Counting the levels of OB¹²⁺ under −7.03125 at R = 0.8

An electron in ℝ³ has H = −½Δ − 8/r_A − 5/r_B in atomic units, with A and B fixed 0.8 apart. How many states, not counting spin, lie below E = −7.03125?

Intervals for energies are rounded outwards (lower ends down, upper ends up). The percentage comes from the printed numbers.

The united atom, of charge 13, has n < 52/15 there, or 1 + 4 + 9 = 14 states. The classical phase space holds 12.2. None of this is a proof.

With ξ = (r_A+r_B)/0.8, η = (r_B−r_A)/0.8 and axial angular momentum ±m, 2r_Ar_B(H + 7.03125) splits into
X = −∂(ξ²−1)∂ + m²/(ξ²−1) + 2.25(ξ²−1) − 10.4ξ and Y = −∂(1−η²)∂ + m²/(1−η²) + 2.25(1−η²) − 2.4η.
Its positive prefactor keeps the number of negative directions, so each pair of eigenvalues with αᵢ + βⱼ < 0 is one level under −7.03125, whose united-atom name has l = j+m and n = i+l+1. On Laguerre and Legendre series X and Y are diagonal plus squares. Dropping all squares gives αᵢ ≥ 3(2i+m+1) − m²/4 − 4264/225 and βⱼ ≥ l(l+1) − 2.4. Keeping the squares among the first N and L coefficients raises these floors, and setting the other coefficients to zero gives ceilings. That brackets the number of levels at each m:
N | L | m=0 | m=1 | m=2 | m≥3 | states | time
0 | 0 | 0–12 | 0–6 | 0–3 | 0 | 0–30 | 1 ms
2 | 3 | 5–9 | 2–3 | 1 | 0 | 11–17 | 10 ms
3 | 5 | 5 | 3 | 1 | 0 | 13 | 10 ms

Here are the eigenvalues, each certified to a unit in its last place, and the last β with which each α has a negative sum. All of them grow with m, so the first empty m ends the list.
m = 0: α = −11.4, −6.4, 1.2, …; β = 0.4, 3.6, 7.2, 13.2, …. −11.4 pairs up to 7.2 (1sσ to 3dσ); −6.4 pairs up to 3.6 (2sσ, 3pσ).
m = 1: α = −10.54, −3.51, 5.50, …; β = 3.43, 7.39, 13.26, …. −10.54 pairs up to 7.39 (2pπ, 3dπ); −3.51 pairs up to 3.43 (3pπ).
m = 2: α = −9.2, −0.7, …; β = 7.8, 13.5, …. −9.2 pairs up to 7.8 (3dδ).
m = 3: α = −7.7, …; β = 13.9, …. No sum is negative.
That makes exactly 5 + 2×(3 + 1) = 13 states.

Compared with the united atom, 3sσ has risen above −7.03125. The last level in is 3pπ, in [−7.073, −7.072], and the first out is 4dσ, in [−6.473, −6.472]. Phase space was 6.2% too low.

At R = 1.6, X's last terms become 9(ξ²−1) − 20.8ξ, and Y's 9(1−η²) − 4.8η.
m = 0: α = −17.92, −8.19, 5.39, …; β = 1.00, 8.26, 10.80, 16.89, 24.71, …. −17.92 pairs up to 16.89 (1sσ to 4fσ); −8.19 pairs up to 1.00 (2sσ).
m = 1: α = −14.4, −2.3, …; β = 6.7, 12.1, 17.1, …. −14.4 pairs up to 12.1 (2pπ, 3dπ).
m = 2: α = −10.5, …; β = 12.6, …. No sum is negative.
That makes exactly 5 + 2×(2) = 9 states. From R = 0.8, the list gains 4fσ but loses 3dδ, 3pπ and 3pσ.

At R = 3.2, X's last terms become 36(ξ²−1) − 41.6ξ, and Y's 36(1−η²) − 9.6η.
m = 0: α = −32.4, −11.1, 14.3, …; β = 2.2, 19.6, 23.5, 35.2, …. −32.4 pairs up to 23.5 (1sσ to 3dσ); −11.1 pairs up to 2.2 (2sσ).
m = 1: α = −22.8, 0.7, …; β = 14.0, 29.3, …. −22.8 pairs up to 14.0 (2pπ).
m = 2: α = −13.1, …; β = 25.7, …. No sum is negative.
That makes exactly 4 + 2×(1) = 6 states. From R = 0.8, the list loses 3dδ, 3dπ, 3pπ and 3pσ.